Particular solutions in a notched heptagon

The vertices are A(0, 0), B(2, 0), C(5, 1), D(5, 2), E(4, 3), F(2, 1) and G(2, 3), anticlockwise. Enclose the lowest eigenvalues of the continuum −∇² with hard walls.

Bounds are rounded outwards (lower ones down, upper ones up), and the relative error ε is rounded up.

In polar coordinates about a corner, with θ = 0 on the next side and continuous across the polygon, write [ν] = J_ν(2.13r) sin νθ. If ν is a multiple of 180°/angle, this vanishes on both adjacent sides. The sum u of the terms below solves −∇²u = 2.13²u exactly, and is fitted to be small on the walls. Every fit starts from an accurate finite-element estimate of the level.

corner | angle | terms | r, θ at (3.8, 1.6) | value there
A | 56.31° | 1.58[3.197] | 4.123, 22.8° | −0.38693
B | 161.57° | −1.3[1.114] − 0.43[2.228] − 0.14[3.342] | 2.408, 23.2° | 0.09463
C | 108.43° | 0.16[1.660] − 0.38[3.320] | 1.342, 63.4° | 0.12028
D | 135° | 0.97[4/3] + 0.41[8/3] − 1.54[4] | 1.265, 63.4° | 0.65549
E | 90° | −0.59[2] | 1.414, 36.9° | −0.27541
F | 315° | 0.14[4/7] − 0.25[8/7] + 0.54[12/7] − 0.66[16/7] + 0.26[20/7] − 0.54[24/7] | 1.897, 288.4° | 0.64406
G | 33.69° | 0.76[5.343] | 2.280, 85.8° | 0.14555

side | u at its midpoint, corner by corner | proved bound on its size along the side
AB | −0.022 − 0.173 − 0.083 + 0.276 = −0.002 | 0.028
BC | −0.154 − 0.214 + 0.052 + 0.366 − 0.066 = −0.016 | 0.064
CD | 0.269 + 0.049 − 0.091 − 0.315 + 0.098 = 0.010 | 0.033
DE | 0.305 + 0.062 − 0.067 − 0.083 − 0.176 = 0.041 | 0.043
EF | −0.370 + 0.132 + 0.077 + 0.156 + 0.019 = 0.014 | 0.040
FG | 0.162 + 0.128 − 0.037 − 0.280 + 0.046 = 0.019 | 0.039
GA | 0.093 − 0.089 + 0.009 − 0.102 + 0.059 = −0.030 | 0.048

On the disc of radius 0.8 about (3.8, 1.6), the angular mean of u is 0.9977 J₀(2.13r), whose square integrates to 0.9977²π×0.8²(J₀² + J₁²), with J₀ = 0.3957 and J₁ = 0.5780 at the rim. So ‖u‖ ≥ 0.990. Then ε = (wall maximum)√area/‖u‖ ≤ 0.064√8/0.990 ≤ 0.19, and Moler–Payne puts a level between 2.13²/(1 ± ε), in [3.81, 5.61]. It is λ₁, since finite elements prove λ₂ ≥ 7.01. Longer sums, with the wavenumber refitted, give:

terms | relative error ε | lower | upper | time
24 | 0.058 | 4.39 | 4.94 | 0.5 s
32 | 0.0011 | 4.644 | 4.655 | 0.6 s
40 | 0.00021 | 4.6487 | 4.6508 | 0.6 s
48 | 6.9×10⁻⁵ | 4.64944 | 4.65009 | 0.7 s

With one corner left out and all 40 terms placed at the others, ε is 0.61 without F (ν = 4/7), 0.038 without D (ν = 4/3), 0.014 without C (ν = 1.660), 0.0061 without B (ν = 1.114), 0.00022 without G (ν = 5.343), 0.00021 without A (ν = 3.197) and 0.00018 without E (ν = 2).

Higher levels are enclosed in the same way, and numbered by finite-element bounds on their neighbours.

level | the one before ≤ | the next ≥ | ε, 48 terms | enclosure
2 | 4.65 | 8.42 | 0.00044 | 7.1976 to 7.2040
3 | 7.21 | 12.2 | 0.00013 | 8.5389 to 8.5412
4 | 8.55 | 13.4 | 0.0019 | 12.537 to 12.586